Lehmann's and Ritz's bounds from two functions for a particle on the 4-sphere

(a) A particle on the unit 4-sphere has H = −∇² + V with V = cos θ − (1/4) cos²θ (ħ²/2m = 1), where θ is the angle from a pole. E₀ < E₁ < … are its levels among functions of θ alone. Enclose E₀ and E₁ with 2 × 2 matrices.
(b) As in (a), with V = cos θ − (1/2) cos²θ.

Bounds, including those on roots, are rounded outwards (lower ones down, upper ones up). Percentage gaps come from the rounded numbers as printed.

(a) Here ∇²ψ = ψ″ + 3ψ′ cot θ, with weight sin³θ. With c = cos θ ∈ [−1, 1], V = c − c²/4.

Without V, level n is n(n + 3). Since
  V + 5/4 = −c²/4 + c + 5/4 = (c + 1)(5/4 − c/4) ≥ 0
min–max gives E₂ ≥ 10 − 5/4 = 35/4.

Put K = H − 35/4, and take χ₁ = 1 and χ₂ = c. Then Kχ₁ = −c²/4 + c − 35/4 and Kχ₂ = −c³/4 + c² − 19c/4. Averaging over the normalized measure, ⟨cⁿ⁺²⟩/⟨cⁿ⟩ = (n + 1)/(n + 5) and odd moments vanish, so ⟨c²⟩ = 1/5, ⟨c⁴⟩ = 3/35 and ⟨c⁶⟩ = 1/21. Then
  A₁₁ = (χ₁, Kχ₁) = ⟨−c²/4 + c − 35/4⟩ = −1/20 − 35/4 = −44/5
  A₁₂ = (χ₁, Kχ₂) = ⟨−c³/4 + c² − 19c/4⟩ = 1/5
  A₂₂ = (χ₂, Kχ₂) = ⟨−c⁴/4 + c³ − 19c²/4⟩ = −3/140 − 19/20 = −34/35
  B₁₁ = (Kχ₁, Kχ₁) = ⟨c⁴/16 − c³/2 + 43c²/8 − 35c/2 + 1225/16⟩ = 3/560 + 43/40 + 1225/16 = 1087/14
  B₁₂ = (Kχ₁, Kχ₂) = ⟨c⁵/16 − c⁴/2 + 35c³/8 − 27c²/2 + 665c/16⟩ = −3/70 − 27/10 = −96/35
  B₂₂ = (Kχ₂, Kχ₂) = ⟨c⁶/16 − c⁵/2 + 27c⁴/8 − 19c³/2 + 361c²/16⟩ = 1/336 + 81/280 + 361/80 = 1009/210
and the overlaps are S = [[1, 0], [0, 1/5]]. A is negative definite, with determinant 1489/175.

Write E = 35/4 − s. Ritz's det(A + sS) = 0 is 35s² − 478s + 1489 = 0, with roots of at least 8.85008 and 4.80705. Lehmann's det(B + sA) = 0 is 125076s² − 1714156s + 5373323 = 0, with roots of at most 8.85139 and 4.85353. The latter is Ritz's method for 1/K on the vectors Kχ, and gives lower bounds on E₀ and E₁, since K has no third negative level.

So −0.10139 ≤ E₀ ≤ −0.10008 and 3.89647 ≤ E₁ ≤ 3.94295, gaps of 0.033% and 1.2% of the numerical spacing. The uncertified numerical values are −0.101235 and 3.905473.

(b) With c = cos θ ∈ [−1, 1], V = c − c²/2.

Without V, level n is n(n + 3). Since
  V + 3/2 = −c²/2 + c + 3/2 = (c + 1)(3/2 − c/2) ≥ 0
min–max gives E₂ ≥ 10 − 3/2 = 17/2.

Put K = H − 17/2, and take χ₁ = 1 and χ₂ = c. Then Kχ₁ = −c²/2 + c − 17/2 and Kχ₂ = −c³/2 + c² − 9c/2. Averaging over the normalized measure, ⟨cⁿ⁺²⟩/⟨cⁿ⟩ = (n + 1)/(n + 5) and odd moments vanish, so ⟨c²⟩ = 1/5, ⟨c⁴⟩ = 3/35 and ⟨c⁶⟩ = 1/21. Then
  A₁₁ = (χ₁, Kχ₁) = ⟨−c²/2 + c − 17/2⟩ = −1/10 − 17/2 = −43/5
  A₁₂ = (χ₁, Kχ₂) = ⟨−c³/2 + c² − 9c/2⟩ = 1/5
  A₂₂ = (χ₂, Kχ₂) = ⟨−c⁴/2 + c³ − 9c²/2⟩ = −3/70 − 9/10 = −33/35
  B₁₁ = (Kχ₁, Kχ₁) = ⟨c⁴/4 − c³ + 19c²/2 − 17c + 289/4⟩ = 3/140 + 19/10 + 289/4 = 2596/35
  B₁₂ = (Kχ₁, Kχ₂) = ⟨c⁵/4 − c⁴ + 15c³/2 − 13c² + 153c/4⟩ = −3/35 − 13/5 = −94/35
  B₂₂ = (Kχ₂, Kχ₂) = ⟨c⁶/4 − c⁵ + 11c⁴/2 − 9c³ + 81c²/4⟩ = 1/84 + 33/70 + 81/20 = 68/15
and the overlaps are S = [[1, 0], [0, 1/5]]. A is negative definite, with determinant 1412/175.

Write E = 17/2 − s. Ritz's det(A + sS) = 0 is 35s² − 466s + 1412 = 0, with roots of at least 8.6508 and 4.6634. Lehmann's det(B + sA) = 0 is 7413s² − 99083s + 302297 = 0, with roots of at most 8.6539 and 4.7123.

So −0.1539 ≤ E₀ ≤ −0.1508 and 3.7877 ≤ E₁ ≤ 3.8366, gaps of 0.078% and 1.2% of the numerical spacing. The uncertified numerical values are −0.15343 and 3.79894.